Free energy of a mixed-spin Heisenberg cluster of six sites

Quantum spins a, b, c, d, f of size 1/2 and e of size 5/2 have H = ΣJ S·S′ = a·e + b·d + b·e + c·d + c·e + d·e + e·f. With ħ and Boltzmann's constant 1, bound F = −T ln Z at T = 2.

Bounds are rounded outwards (lower ones down, upper ones up), and the gaps between them come from the printed numbers.

There are 2⁵ × 6 = 192 states. With X = S(S + 1) = 3/4 and 35/4, the means mₙ of Hⁿ over them are m₁ = 0, m₂ = ΣJ²XX′/3 = (5×(3/4)×(35/4) + 2×(3/4)²)/3 = 181/16 and, with two triangles, bde and cde, m₃ = (2/3)ΣΠ(JX) − ΣJ³XX′/6 = (2/3)(2×315/64) − (543/16)/6 = 29/32. Exact integer traces give the next ones as 81937/256, 2215/256, 50931061/4096, −28830781/8192.

Adding angular momenta, e·(a + f) ≥ −7/2, (b·d + b·e + d·e) ≥ −13/4 and c·(d + e) ≥ −2, so H ≥ −35/4. Parallel spins give the ceiling 27/4.

Z/192 is the mean over the spectrum of φ(x) = exp(−(1/2)x), whose derivatives alternate in sign. A Gauss, Radau or Lobatto rule replaces the spectrum by a few weighted nodes with the same first K moments. It fixes none, one or both of those two ends as nodes, and the others are the roots of an orthogonal polynomial. By Hermite's remainder it overestimates Z if it has a node at −35/4, and otherwise underestimates it.
K = 2: Radau gives (181/1406) φ(−35/4) + 0.8713 φ(181/140) ≈ 10.227 + 0.456, so F ≥ −15.253.
   Radau gives (729/910) φ(−181/108) + (181/910) φ(27/4) ≈ 1.8519 + 0.0068, so F ≤ −11.754.
K = 3: Lobatto gives 0.062398 φ(−35/4) + 0.7984 φ(−0.4928) + 0.1392 φ(27/4) ≈ 4.9569 + 1.0215 + 0.0048, so F ≥ −14.093.
   Gauss, from the roots of 2896x² − 232x − 32761, gives 0.50595 φ(−3.3236) + 0.4940 φ(3.404) ≈ 2.666 + 0.090, so F ≤ −12.542.
K = 4: Radau, from the roots of x² − 2.3322x − 8.4009, gives 0.032874 φ(−35/4) + 0.61801 φ(−1.9581) + 0.3491 φ(4.290) ≈ 2.6115 + 1.6451 + 0.0409, so F ≥ −13.432.
   Radau, from the roots of 780976x² + 2591936x − 4386045, gives 0.30031 φ(−4.5525) + 0.60833 φ(1.2336) + 0.09136 φ(27/4) ≈ 2.9250 + 0.3283 + 0.0031, so F ≤ −12.876.
K = 5: Lobatto, from the roots of x² + 1.26877x − 6.62638, gives 0.01795 φ(−35/4) + 0.412118 φ(−3.28558) + 0.4935 φ(2.017) + 0.07642 φ(27/4) ≈ 1.426 + 2.130 + 0.180 + 0.003, so F ≥ −13.153.
   Gauss, from the roots of x³ + 0.141861x² − 28.3045x − 2.51105, gives 0.19377 φ(−5.3473) + 0.60046 φ(−0.088701) + 0.20577 φ(5.2941) ≈ 2.808 + 0.628 + 0.015, so F ≤ −12.992.
K = 6: Radau, from the roots of x³ − 2.6578x² − 21.775x + 21.009, gives 0.012316 φ(−35/4) + 0.30528 φ(−4.0330) + 0.5342 φ(0.8995) + 0.1482 φ(5.791) ≈ 0.9784 + 2.2933 + 0.3407 + 0.0082, so F ≥ −13.089.
   Radau, from the roots of x³ + 5.0595x² − 11.984x − 30.129, gives 0.1053 φ(−6.208) + 0.47283 φ(−1.7023) + 0.3563 φ(2.851) + 0.06560 φ(27/4) ≈ 2.347 + 1.108 + 0.086 + 0.002, so F ≤ −13.044.

Twenty traces took <0.01 s. Gaps are relative to −T ln 192 − F, which is 2.54 at the last row's midpoint, and K = 11 is skipped.
K | F ≥ | F ≤ | gap
6 | −13.089 | −13.044 | 1.8%
7 | −13.0634 | −13.0541 | 0.37%
8 | −13.0602 | −13.0582 | 0.079%
9 | −13.05890 | −13.05860 | 0.012%
10 | −13.058813 | −13.058764 | 0.0019%
12 | −13.05877700 | −13.05877620 | 3.1×10⁻⁵%
For the lower bound at K = 6, the bond-by-bond floor −41/4 gives −13.112, and the floor −8.26 from a certified diagonalization gives −13.082.

The susceptibility has χT = tr M²e^(−H/T)/Z, with M = ΣSᶻ. The same rules bound that trace, on the spectrum weighted by M², and it is divided by the opposite bound on Z. The mean of M² over all states is ΣX/3 = 25/6, that of M²H is (2/9)ΣJXX′ = 181/24, and higher powers of H give 5149/96, 84355/384, 2489257/1536, 51866041/6144. With K = 12:
T | F ≥ | F ≤ | χT ≥ | χT ≤
8 | −42.760 | −42.759 | 3.285 | 3.286
4 | −22.398 | −22.397 | 2.556 | 2.557
2 | −13.059 | −13.058 | 1.557 | 1.558
1 | −9.460 | −9.458 | 0.690 | 0.692
1/2 | −8.48 | −8.43 | 0.21 | 0.29